Which cubic operators a lower bound can do without

Example 1: the radical BLi₂ (SMILES [Li][B][Li]), in 6-31G

The radical BLi₂ (SMILES [Li][B][Li], with its heavy atoms numbered from the left). Its nuclei are fixed at these points, in Å:
Li1 0 0 2.027
B 0 0 0
Li3 0 0 −2.027
We keep 5 electrons in 24 localized ROHF/6-31G orbitals of the doublet, and freeze 6 core electrons. Filled in Hartree–Fock: 1 = σ(Li1–B), 2 = σ(B–Li3). Half filled: 3 = πx(Li1–B–Li3). Empty: 4 = sp(Li1), 5 = py(Li1), 6 = πx*(Li1–B), 7 = σ*(Li1–B), 8 = py(B), 9 = πx*(B–Li3), 10 = σ*(B–Li3), 11 = sp(Li3), 12 = py(Li3). Outer (empty, and beyond the valence shells): 13–16 = s, px, py, pz on Li1; 17–20 = s, px, py, pz on B; 21–24 = s, px, py, pz on Li3.

H is the Hamiltonian in these orbitals, defined by its integrals rounded to doubles, and E₀ is its lowest doublet energy, in this finite basis and not the continuum. Energies are in millihartree, measured from the Hartree–Fock energy, rounded to −39.40851 hartree. Hartree–Fock means the solution that our iterations reach, which need not be the lowest. Bounds are proved, rounding errors included, and other numbers are only computed. The bounds are rounded outwards, and the windows between them come from the printed numbers. A solve can stop short of its optimum, usually by under 0.1 millihartree, so two solves of the same program can differ slightly.

A lower bound L comes from a semidefinite program that writes H − L as a sum of squares, plus terms that vanish at this electron number and spin. The P, Q and G conditions supply the squares O†O in which O is a sum of terms a_p a_q (P), of terms a†_p a†_q (Q), or of terms a†_p a_q and a constant (G). The T2′ condition supplies (C + u)†(C + u) + (C + v)(C + v)†, whose three-body parts cancel. Here C is a sum of cubic terms a†_p a_q a_r, and u and v are sums of single annihilators. We take the state with S_z = S, and use the terms of T2′ that change S_z by ½. The dual program minimizes the energy over one- and two-electron density matrices that give the vanishing terms a zero mean and no allowed square a negative one. No real state need have these relaxed density matrices. A square's mean is a quadratic form in its coefficients, so each condition says that this form's matrix has no negative eigenvalue. To write it, we normal-order the terms with respect to Hartree–Fock, and count distinct products of spin-orbital operators as orthonormal.

An upper bound comes from a trial state, for which we try two or more choices of orbitals and starting point, suggested by a rough solve with T2′, and keep the most promising. Apart from the bound, we compute the state's second-order perturbation correction, from a random sample of its terms if there are too many to sum.

A selected-CI trial state of about 20,000 determinants in natural orbitals gives E₀ ≤ −76.2, and second-order perturbation theory would lower its energy by less than 0.01. P, Q and G give E₀ ≥ −96.8, so the window between the bounds is 20.6 wide.

The whole T2′ matrix has rows for 24³ = 13824 index triples pqr. It gives E₀ ≥ −78.0, a window of 1.8. We now shrink it. Each round tries removing each of several sets of triples, solves again, and keeps the removal that loses least per triple. Where two tries are the same up to symmetry, we may solve just one. We stop after 11 rounds, or sooner if we have lost 40% of the whole matrix's gain or have fewer than four candidates.

The sets are built from these groups of orbitals. A group's change in occupation is the sum of |occupation − Hartree–Fock occupation| over its orbitals.
group | orbitals | change in occupation in the trial state
σ(Li1–B) | 1, 7 | 0.162
σ(B–Li3) | 2, 10 | 0.162
πx(Li1–B–Li3) | 3 | 0.031
empty(Li1) | 4, 5 | 0.048
πx(Li1–B) | 6 | 0.021
py(B) | 8 | 0.053
πx(B–Li3) | 9 | 0.021
empty(Li3) | 11, 12 | 0.048
outer(heavy atoms) | 13–24 | 0.019

Two measures of a set come from the present certificate, before any new solve. Its weight is its share of the squared coefficients of all the cubic terms. Its deletion cost is the mean that the squares would have at the relaxed density matrices, where they now vanish, if we just deleted those terms.

We consider the sets of triples with at least k indices in a union of up to k groups, for k = 1, 2 or 3. A round's candidates are those that hold between 5% and 60% of the remaining triples, counting as one any that would remove the same triples. We measure them all, or a random 50 if there are more. If there are more than eight, we try the five with the lowest ratio of deletion cost to (triples removed)^1.5, and three others at random.

Round 1, with 13824 triples. We try 8 of the 56 candidates.
set | triples | weight | deletion cost
(a) at least one index in σ(B–Li3) | 3176 | 30% | 36.6
(b) all three indices in outer(heavy atoms) | 1728 | 5.2% | 0.14
(c) at least two indices in outer(heavy atoms) | 6912 | 44% | 2.3
(d) all three indices in πx(Li1–B) ∪ outer(heavy atoms) | 2197 | 7.4% | 0.23
(e) all three indices in py(B) ∪ outer(heavy atoms) | 2197 | 11% | 3.7
(f) all three indices in πx(B–Li3) ∪ outer(heavy atoms) | 2197 | 7.4% | 0.23
(g) all three indices in σ(B–Li3) ∪ empty(Li1) ∪ outer(heavy atoms) | 4096 | 27% | 13.5
(h) all three indices in πx(Li1–B) ∪ πx(B–Li3) ∪ outer(heavy atoms) | 2744 | 10% | 0.35
Losses (here and below, from the unrounded bounds), smallest first: (b) 0.01, (d) 0.04, (f) 0.04, (h) 0.09, (e) 0.16, (c) 0.59, (g) 2.1, (a) 15.2.
We remove (b), which leaves E₀ ≥ −78.0, a window of 1.8.

Round 2, with 12096 triples. We try 8 of the 55 candidates.
set | triples | weight | deletion cost
(a) at least one index in σ(B–Li3) | 3176 | 32% | 36.5
(b) at least two indices in outer(heavy atoms) | 5184 | 42% | 2.2
(c) at least two indices in empty(Li1) ∪ outer(heavy atoms) | 6896 | 53% | 7.8
(d) at least two indices in πx(B–Li3) ∪ outer(heavy atoms) | 6046 | 48% | 3.6
(e) at least two indices in empty(Li3) ∪ outer(heavy atoms) | 6896 | 53% | 7.8
(f) all three indices in σ(B–Li3) ∪ πx(Li1–B–Li3) ∪ outer(heavy atoms) | 1647 | 20% | 14.7
(g) all three indices in σ(B–Li3) ∪ empty(Li1) ∪ outer(heavy atoms) | 2368 | 23% | 13.1
(h) all three indices in πx(Li1–B) ∪ πx(B–Li3) ∪ outer(heavy atoms) | 1016 | 5.2% | 0.20
Losses, smallest first: (h) 0.09, (b) 0.57, (d) 1.1, (c) 1.5, (e) 1.5, (g) 2.1, (f) 4.3, (a) 15.3.
We remove (h), which leaves E₀ ≥ −78.1, a window of 1.9.

Round 3, with 11080 triples. We try 8 of the 58 candidates.
set | triples | weight | deletion cost
(a) at least two indices in outer(heavy atoms) | 4320 | 39% | 1.7
(b) at least two indices in empty(Li1) ∪ outer(heavy atoms) | 6032 | 51% | 7.0
(c) at least two indices in πx(Li1–B) ∪ outer(heavy atoms) | 5070 | 44% | 2.8
(d) at least two indices in πx(B–Li3) ∪ outer(heavy atoms) | 5070 | 44% | 2.8
(e) at least two indices in empty(Li3) ∪ outer(heavy atoms) | 6032 | 51% | 7.0
(f) all three indices in σ(B–Li3) ∪ py(B) ∪ outer(heavy atoms) | 1647 | 21% | 16.5
(g) all three indices in empty(Li1) ∪ empty(Li3) ∪ outer(heavy atoms) | 2368 | 15% | 3.2
(h) all three indices in πx(B–Li3) ∪ empty(Li3) ∪ outer(heavy atoms) | 1178 | 7.7% | 1.4
Losses, smallest first: (h) 0.08, (g) 0.20, (a) 0.51, (c) 1.0, (d) 1.0, (b) 1.5, (e) 1.5, (f) 3.8.
We remove (h), which leaves E₀ ≥ −78.2, a window of 2.0.

Round 4, with 9902 triples. We try 8 of the 63 candidates.
set | triples | weight | deletion cost
(a) at least two indices in σ(Li1–B) ∪ σ(B–Li3) | 1024 | 17% | 37.1
(b) at least two indices in σ(Li1–B) ∪ πx(Li1–B) | 554 | 10% | 18.8
(c) at least two indices in σ(B–Li3) ∪ πx(Li1–B) | 554 | 9.9% | 19.4
(d) all three indices in empty(Li1) ∪ outer(heavy atoms) | 1016 | 7.5% | 0.97
(e) at least two indices in empty(Li1) ∪ outer(heavy atoms) | 5168 | 51% | 6.6
(f) at least two indices in πx(Li1–B) ∪ outer(heavy atoms) | 4206 | 43% | 2.4
(g) at least two indices in πx(B–Li3) ∪ outer(heavy atoms) | 4056 | 42% | 2.3
(h) at least two indices in empty(Li3) ∪ outer(heavy atoms) | 4860 | 47% | 6.2
Losses, smallest first: (d) 0.06, (g) 0.96, (f) 0.98, (h) 1.4, (e) 1.5, (b) 5.7, (c) 7.2, (a) 12.3.
We remove (d), which leaves E₀ ≥ −78.2, a window of 2.0.

Round 5, with 8886 triples. We try 8 of the 57 candidates.
set | triples | weight | deletion cost
(a) at least two indices in outer(heavy atoms) | 2592 | 35% | 1.2
(b) at least two indices in σ(Li1–B) ∪ py(B) | 594 | 13% | 31.4
(c) all three indices in πx(Li1–B–Li3) ∪ outer(heavy atoms) | 469 | 4.7% | 0.47
(d) at least two indices in πx(Li1–B) ∪ outer(heavy atoms) | 3342 | 41% | 2.1
(e) at least two indices in πx(B–Li3) ∪ outer(heavy atoms) | 3192 | 40% | 2.0
(f) at least two indices in empty(Li3) ∪ outer(heavy atoms) | 3996 | 46% | 5.7
(g) all three indices in πx(Li1–B–Li3) ∪ empty(Li1) ∪ outer(heavy atoms) | 631 | 5.4% | 1.1
(h) all three indices in πx(Li1–B–Li3) ∪ πx(B–Li3) ∪ outer(heavy atoms) | 547 | 5.6% | 0.84
Losses, smallest first: (c) 0.16, (g) 0.26, (h) 0.32, (a) 0.46, (e) 0.93, (d) 0.95, (f) 1.4, (b) 10.9.
We remove (a), which leaves E₀ ≥ −78.7, a window of 2.5.

Round 6, with 6294 triples. We try 8 of the 47 candidates.
set | triples | weight | deletion cost
(a) at least two indices in empty(Li1) ∪ outer(heavy atoms) | 1560 | 18% | 4.6
(b) at least two indices in πx(Li1–B) ∪ empty(Li3) | 390 | 7.3% | 3.3
(c) at least two indices in πx(Li1–B) ∪ outer(heavy atoms) | 750 | 7.7% | 0.60
(d) at least two indices in py(B) ∪ empty(Li3) | 430 | 12% | 15.5
(e) at least two indices in py(B) ∪ outer(heavy atoms) | 862 | 12% | 15.4
(f) at least two indices in πx(B–Li3) ∪ outer(heavy atoms) | 600 | 6.6% | 0.54
(g) at least two indices in empty(Li3) ∪ outer(heavy atoms) | 1404 | 17% | 4.4
(h) all three indices in empty(Li1) ∪ empty(Li3) ∪ outer(heavy atoms) | 336 | 3.1% | 0.55
Losses, smallest first: (h) 0.11, (f) 0.47, (c) 0.49, (b) 0.60, (g) 0.94, (a) 0.96, (e) 4.1, (d) 4.9.
We remove (h), which leaves E₀ ≥ −78.8, a window of 2.6.

Round 7, with 5958 triples. We try 8 of the 50 candidates.
set | triples | weight | deletion cost
(a) at least one index in σ(Li1–B) | 2312 | 47% | 32.1
(b) at least one index in πx(Li1–B–Li3) | 1225 | 18% | 19.7
(c) at least one index in πx(Li1–B) | 1110 | 14% | 4.3
(d) at least two indices in σ(Li1–B) ∪ outer(heavy atoms) | 1712 | 30% | 19.6
(e) at least two indices in empty(Li1) ∪ outer(heavy atoms) | 1248 | 16% | 4.4
(f) at least two indices in πx(Li1–B) ∪ outer(heavy atoms) | 750 | 7.9% | 0.61
(g) at least two indices in πx(B–Li3) ∪ outer(heavy atoms) | 600 | 6.8% | 0.55
(h) at least two indices in empty(Li3) ∪ outer(heavy atoms) | 1092 | 15% | 4.1
Losses, smallest first: (g) 0.43, (f) 0.45, (h) 0.85, (e) 0.87, (c) 4.7, (d) 6.7, (b) 10.2, (a) 15.1.
We remove (f), which leaves E₀ ≥ −79.2, a window of 3.0.

Round 8, with 5208 triples. We try 8 of the 48 candidates.
set | triples | weight | deletion cost
(a) at least one index in empty(Li1) | 1674 | 22% | 8.1
(b) at least one index in πx(B–Li3) | 948 | 13% | 4.0
(c) at least two indices in σ(Li1–B) ∪ py(B) | 594 | 23% | 28.4
(d) at least two indices in πx(Li1–B–Li3) ∪ outer(heavy atoms) | 790 | 9.7% | 8.9
(e) at least two indices in empty(Li1) ∪ outer(heavy atoms) | 1104 | 15% | 3.4
(f) at least two indices in πx(B–Li3) ∪ outer(heavy atoms) | 600 | 7.7% | 0.58
(g) at least two indices in empty(Li3) ∪ outer(heavy atoms) | 948 | 15% | 3.9
(h) all three indices in σ(B–Li3) ∪ empty(Li1) ∪ outer(heavy atoms) | 488 | 14% | 9.5
Losses, smallest first: (f) 0.61, (e) 0.87, (g) 0.93, (h) 2.1, (b) 4.8, (d) 5.0, (a) 5.7, (c) 11.1.
We remove (e), which leaves E₀ ≥ −80.1, a window of 3.9.

Round 9, with 4104 triples. We try 8 of the 46 candidates.
set | triples | weight | deletion cost
(a) at least one index in σ(Li1–B) | 1850 | 48% | 28.5
(b) at least one index in πx(B–Li3) | 792 | 15% | 3.9
(c) at least one index in empty(Li3) | 1512 | 25% | 8.2
(d) at least two indices in σ(Li1–B) ∪ πx(Li1–B) | 380 | 16% | 15.7
(e) at least two indices in σ(B–Li3) ∪ πx(Li1–B) | 380 | 22% | 18.1
(f) at least two indices in πx(B–Li3) ∪ outer(heavy atoms) | 456 | 8.3% | 0.53
(g) at least two indices in empty(Li3) ∪ outer(heavy atoms) | 948 | 17% | 3.7
(h) all three indices in σ(Li1–B) ∪ py(B) ∪ outer(heavy atoms) | 351 | 13% | 14.1
Losses, smallest first: (f) 0.59, (g) 1.1, (h) 4.1, (b) 4.8, (c) 5.9, (d) 6.2, (e) 7.9, (a) 14.6.
We remove (g), which leaves E₀ ≥ −81.2, a window of 5.0.

Round 10, with 3156 triples. We try 8 of the 52 candidates.
set | triples | weight | deletion cost
(a) at least one index in empty(Li1) | 570 | 12% | 5.8
(b) at least one index in πx(B–Li3) | 792 | 19% | 3.6
(c) at least one index in empty(Li3) | 564 | 12% | 5.9
(d) at least one index in outer(heavy atoms) | 1728 | 32% | 6.4
(e) at least two indices in σ(B–Li3) ∪ πx(Li1–B–Li3) | 594 | 30% | 25.1
(f) at least two indices in empty(Li1) ∪ empty(Li3) | 192 | 2.9% | 0.96
(g) at least two indices in py(B) ∪ πx(B–Li3) | 226 | 12% | 13.2
(h) at least two indices in πx(B–Li3) ∪ outer(heavy atoms) | 456 | 10% | 0.46
Losses, smallest first: (f) 0.38, (h) 0.46, (g) 4.2, (b) 4.6, (c) 4.8, (a) 4.9, (d) 6.0, (e) 11.2.
We remove (h), which leaves E₀ ≥ −81.6, a window of 5.4.

Round 11, with 2700 triples. We try 8 of the 52 candidates.
set | triples | weight | deletion cost
(a) at least one index in σ(B–Li3) | 1388 | 53% | 27.2
(b) at least one index in empty(Li1) | 564 | 13% | 5.8
(c) at least one index in empty(Li3) | 564 | 13% | 5.7
(d) at least one index in outer(heavy atoms) | 1296 | 26% | 6.0
(e) at least two indices in πx(Li1–B–Li3) ∪ empty(Li3) | 178 | 6.7% | 7.8
(f) at least two indices in empty(Li1) ∪ empty(Li3) | 192 | 3.2% | 0.97
(g) all three indices in σ(Li1–B) ∪ πx(B–Li3) ∪ outer(heavy atoms) | 164 | 9.4% | 6.4
(h) all three indices in σ(B–Li3) ∪ empty(Li1) ∪ outer(heavy atoms) | 176 | 10% | 6.7
Losses, smallest first: (f) 0.37, (g) 2.0, (h) 2.1, (e) 3.7, (b) 4.8, (c) 4.8, (d) 5.7, (a) 13.9.
We remove (f), which leaves E₀ ≥ −82.0, a window of 5.8.

Of the 18.8 that the whole matrix gains over P, Q and G, 64% of the triples keep 99%, 30% of the triples keep 89% and 18% of the triples keep 79%.

Example 2: LiS at 2.13 Å (doublet), in 6-31G

The definitions and methods carry over from above, with every symbol now referring to this example.

LiS, with its nuclei 2.13 Å apart along z. We keep 7 electrons in 16 localized ROHF/6-31G orbitals of the doublet, and freeze 12 core electrons. Filled in Hartree–Fock: 1 = σ(Li–S), 2 = sp(S), 3 = px(S). Half filled: 4 = py(S). Empty: 5 = sp(Li), 6 = py(Li), 7 = px(Li), 8 = σ*(Li–S). Outer (empty, and beyond the valence shells): 9–12 = s, px, py, pz on Li; 13–16 = s, px, py, pz on S.

Energies are in millihartree, measured from the Hartree–Fock energy, rounded to −404.96445 hartree.

A selected-CI trial state of about 20,000 determinants in natural orbitals gives E₀ ≤ −44.58, and second-order perturbation theory would lower its energy by less than 0.01. P, Q and G give E₀ ≥ −55.68, so the window between the bounds is 11.10 wide.

The whole T2′ matrix has rows for 16³ = 4096 index triples pqr. It gives E₀ ≥ −44.94, a window of 0.36. We now shrink it.

The sets are built from these groups of orbitals.
group | orbitals | change in occupation in the trial state
σ(Li–S) | 1, 8 | 0.029
filled(S) | 2, 3 | 0.047
py(S) | 4 | 0.006
empty(Li) | 5–7 | 0.024
outer(heavy atoms) | 9–16 | 0.036

We consider the sets of triples with at least k indices in a union of up to k groups, for k = 1, 2 or 3.

Round 1, with 4096 triples. We try 8 of the 27 candidates.
set | triples | weight | deletion cost
(a) at least two indices in empty(Li) | 378 | 12% | 1.4
(b) at least one index in empty(Li) | 1899 | 35% | 10.0
(c) all three indices in outer(heavy atoms) | 512 | 7.4% | 0.21
(d) at least two indices in outer(heavy atoms) | 2048 | 50% | 5.7
(e) all three indices in empty(Li) ∪ outer(heavy atoms) | 1331 | 22% | 0.50
(f) all three indices in σ(Li–S) ∪ filled(S) ∪ empty(Li) | 343 | 15% | 11.7
(g) all three indices in σ(Li–S) ∪ empty(Li) ∪ outer(heavy atoms) | 2197 | 42% | 6.3
(h) all three indices in py(S) ∪ empty(Li) ∪ outer(heavy atoms) | 1728 | 34% | 5.0
Losses (here and below, from the unrounded bounds), smallest first: (c) 0.01, (e) 0.08, (a) 0.13, (d) 0.94, (h) 1.8, (f) 2.6, (g) 2.8, (b) 4.5.
We remove (c), which leaves E₀ ≥ −44.95, a window of 0.37.

Round 2, with 3584 triples. We try 8 of the 26 candidates.
set | triples | weight | deletion cost
(a) at least one index in σ(Li–S) | 1352 | 35% | 17.4
(b) at least one index in empty(Li) | 1899 | 38% | 9.9
(c) at least two indices in outer(heavy atoms) | 1536 | 46% | 5.5
(d) all three indices in py(S) ∪ outer(heavy atoms) | 217 | 8.8% | 2.9
(e) all three indices in empty(Li) ∪ outer(heavy atoms) | 819 | 16% | 0.46
(f) all three indices in σ(Li–S) ∪ py(S) ∪ empty(Li) | 216 | 10% | 6.5
(g) all three indices in σ(Li–S) ∪ empty(Li) ∪ outer(heavy atoms) | 1685 | 38% | 6.3
(h) all three indices in py(S) ∪ empty(Li) ∪ outer(heavy atoms) | 1216 | 29% | 4.8
Losses, smallest first: (e) 0.08, (d) 0.73, (c) 0.96, (f) 1.5, (h) 1.8, (g) 2.8, (b) 4.7, (a) 8.9.
We remove (e), which leaves E₀ ≥ −45.03, a window of 0.45.

Round 3, with 2765 triples. We try 8 of the 26 candidates.
set | triples | weight | deletion cost
(a) at least one index in σ(Li–S) | 1352 | 42% | 16.8
(b) at least one index in empty(Li) | 1080 | 25% | 9.1
(c) at least two indices in outer(heavy atoms) | 960 | 45% | 4.3
(d) at least two indices in filled(S) ∪ py(S) | 378 | 16% | 20.0
(e) at least two indices in py(S) ∪ empty(Li) | 397 | 16% | 8.7
(f) at least two indices in py(S) ∪ outer(heavy atoms) | 1342 | 54% | 15.5
(g) all three indices in σ(Li–S) ∪ py(S) ∪ outer(heavy atoms) | 819 | 32% | 11.0
(h) all three indices in σ(Li–S) ∪ empty(Li) ∪ outer(heavy atoms) | 866 | 25% | 5.4
Losses, smallest first: (c) 0.94, (h) 2.8, (e) 3.1, (g) 4.4, (d) 4.5, (b) 4.6, (f) 6.0, (a) 9.0.
We remove (c), which leaves E₀ ≥ −45.96, a window of 1.38.

Round 4, with 1805 triples. We try 8 of the 31 candidates.
set | triples | weight | deletion cost
(a) at least two indices in empty(Li) | 135 | 11% | 0.79
(b) at least one index in empty(Li) | 1080 | 43% | 7.0
(c) at least two indices in σ(Li–S) ∪ py(S) | 378 | 35% | 15.6
(d) at least two indices in σ(Li–S) ∪ empty(Li) | 707 | 47% | 8.7
(e) at least two indices in filled(S) ∪ empty(Li) | 707 | 38% | 19.6
(f) at least two indices in empty(Li) ∪ outer(heavy atoms) | 855 | 38% | 1.7
(g) all three indices in σ(Li–S) ∪ py(S) ∪ empty(Li) | 189 | 12% | 6.5
(h) all three indices in σ(Li–S) ∪ empty(Li) ∪ outer(heavy atoms) | 482 | 28% | 3.9
Losses, smallest first: (a) 0.21, (f) 1.1, (g) 2.4, (h) 3.0, (b) 5.0, (d) 6.1, (c) 6.7, (e) 7.1.
We remove (f), which leaves E₀ ≥ −47.03, a window of 2.45.

Round 5, with 950 triples. We try 8 of the 24 candidates.
set | triples | weight | deletion cost
(a) at least two indices in σ(Li–S) | 176 | 46% | 6.1
(b) at least one index in py(S) | 358 | 16% | 13.7
(c) at least one index in empty(Li) | 225 | 7.3% | 5.3
(d) at least two indices in σ(Li–S) ∪ py(S) | 378 | 57% | 13.7
(e) at least two indices in σ(Li–S) ∪ empty(Li) | 284 | 50% | 7.9
(f) at least two indices in σ(Li–S) ∪ outer(heavy atoms) | 464 | 72% | 11.2
(g) all three indices in σ(Li–S) ∪ filled(S) ∪ outer(heavy atoms) | 448 | 79% | 18.8
(h) all three indices in filled(S) ∪ py(S) ∪ outer(heavy atoms) | 243 | 14% | 13.8
Losses, smallest first: (c) 3.9, (a) 4.9, (h) 5.7, (e) 5.9, (b) 6.3, (g) 7.2, (f) 7.3, (d) 7.4.
We remove (f), which leaves E₀ ≥ −54.37, a window of 9.79.

Of the 10.74 that the whole matrix gains over P, Q and G, 68% of the triples keep 99%, 44% of the triples keep 91% and 12% of the triples keep 12%.